Hydrogen in a hard sphere with an electric field and a magnetic field

In atomic units and without spin, H = ½(p + A)² − 1/r + 0.09z, with A = 0.1(−y, x, 0), in the continuum ball r < 4, with ψ = 0 at its wall. Enclose E, the lowest level with L_z = 0. Levels are counted within that sector.

Bounds are rounded outwards (lower ones and floors down, upper ones up). Gaps come from the printed numbers.

Split off U = 0.09z + 0.005(x² + y²), which is at least −0.36 in the ball. The rest, including 0.1L_z, separates, and local energies bound its first levels:
level | orbital | at least | with U = −0.36
1 | 1s | −0.4833 | −0.8433
2 | 2p | 0.1435 | −0.2165
3 | 2s | 0.4202 | 0.0602
4 | 3d | 0.6213 | 0.2613

Try f = (4 − r)Y(0, 0), where Y(ℓ, m) are normalized spherical harmonics with Condon–Shortley signs.
  zY(0, 0) = r[(√3/3)Y(1, 0)], and ⟨r⟩ = 2.
  (x² + y²)Y(0, 0) = r²[(2/3)Y(0, 0) − (2√5/15)Y(2, 0)], and ⟨r²⟩ = 32/7.
With ⟨½p²⟩ = 5/16 and ⟨1/r⟩ = 5/8, E ≤ 0.3125 − 0.625 + 8/525 ≤ −0.2972, and the variance is 0.1945. Temple's bound E ≥ ⟨H⟩ − variance/(ρ − ⟨H⟩) needs a floor ρ under level 2 but above ⟨H⟩, and −0.2165 is one.

To raise it, replace U by sU − 0.36(1 − s), so that every level rises with s. A floor ρ for one level then stays valid at larger s. There, each negative root of (H − ρ)v = μ(H − ρ)²v in a basis gives a floor ρ + 1/μ for one of the levels below (Lehmann). With 105 polynomials, and each s chosen beforehand from their Ritz values:
s | floor used | new floors, from level 1 | seconds, given the matrices
0.45 | 0.2613 for level 4 | −0.6799, −0.0583, 0.2345 | 0.005
1 | 0.2345 for level 3 | −0.4855, 0.1149 | 0.006
With ρ = 0.1149 as the floor for level 2, the single function f gives about −0.29726 − 0.1945/0.4122, so E ≥ −0.77. Four orthogonal functions, each normalized, do better:
function | row of H | row of H² | coefficient
(4 − r)Y(0, 0) | −0.297, 0.341, 0.111, 0 | 0.2829, 0.0212, 0.0151, 0.0619 | 5
(4 − r)(r − 2)Y(0, 0) | 0.341, 0.455, 0.073, 0.095 | 0.0212, 0.9814, 0.1271, 0.2630 | −1
r(4 − r)Y(1, 0) | 0.111, 0.073, 0.232, 0.321 | 0.0151, 0.1271, 0.2615, 0.9679 | −4
r(4 − r)(r − 5/2)Y(1, 0) | 0, 0.095, 0.321, 1.494 | 0.0619, 0.2630, 0.9679, 4.5859 | 1
That mixture has ⟨H⟩ ≈ −11.788/43 ≈ −0.274, ⟨H²⟩ ≈ 9.3744/43 ≈ 0.2180 and variance 0.143, so −0.65 ≤ E ≤ −0.27.

Lehmann's lower bound is Temple's for the best mixture. Here it and Ritz's upper bound use polynomials in r, x, y and z that vanish at the wall, and Δ ≈ 0.600 is the distance to level 2.
degree | functions | Lehmann from −0.2165 | Lehmann from 0.1149 | Ritz | gap/Δ | seconds, given the matrices
1 | 1 | −2.8 | −0.77 | −0.29 | 0.80 | 0.004
2 | 3 | −1.08 | −0.67 | −0.43 | 0.40 | 0.003
3 | 6 | −0.68 | −0.565 | −0.479 | 0.14 | 0.008
4 | 10 | −0.505 | −0.4929 | −0.4850 | 0.013 | 0.004
5 | 15 | −0.4865 | −0.48585 | −0.48541 | 7.3e-4 | 0.006
7 | 28 | −0.4854342 | −0.48543341 | −0.48543281 | 1.0e-6 | 0.005

The best function has ⟨z⟩ ≈ −0.217 (f has 0) and ⟨x² + y²⟩ ≈ 1.50 (f has 3.05), and its largest weights are 0.9845 on Y(0, 0), 0.0152 on Y(1, 0), 2.5e-4 on Y(2, 0) and 2.8e-6 on Y(3, 0) (uncertified).

Scaling the applied fields:
factor | steps in s | level 2's floor before | after | lower | upper
0.1 | 0 | 0.1075 | 0.1075 | −0.483287 | −0.483285
0.3 | 1 | 0.0355 | 0.1406 | −0.483453 | −0.483451
0.7 | 1 | −0.1085 | 0.1287 | −0.484302 | −0.484301
1 | 2 | −0.2165 | 0.1149 | −0.485434 | −0.485432
1.3 | 2 | −0.3245 | 0.0982 | −0.487051 | −0.487050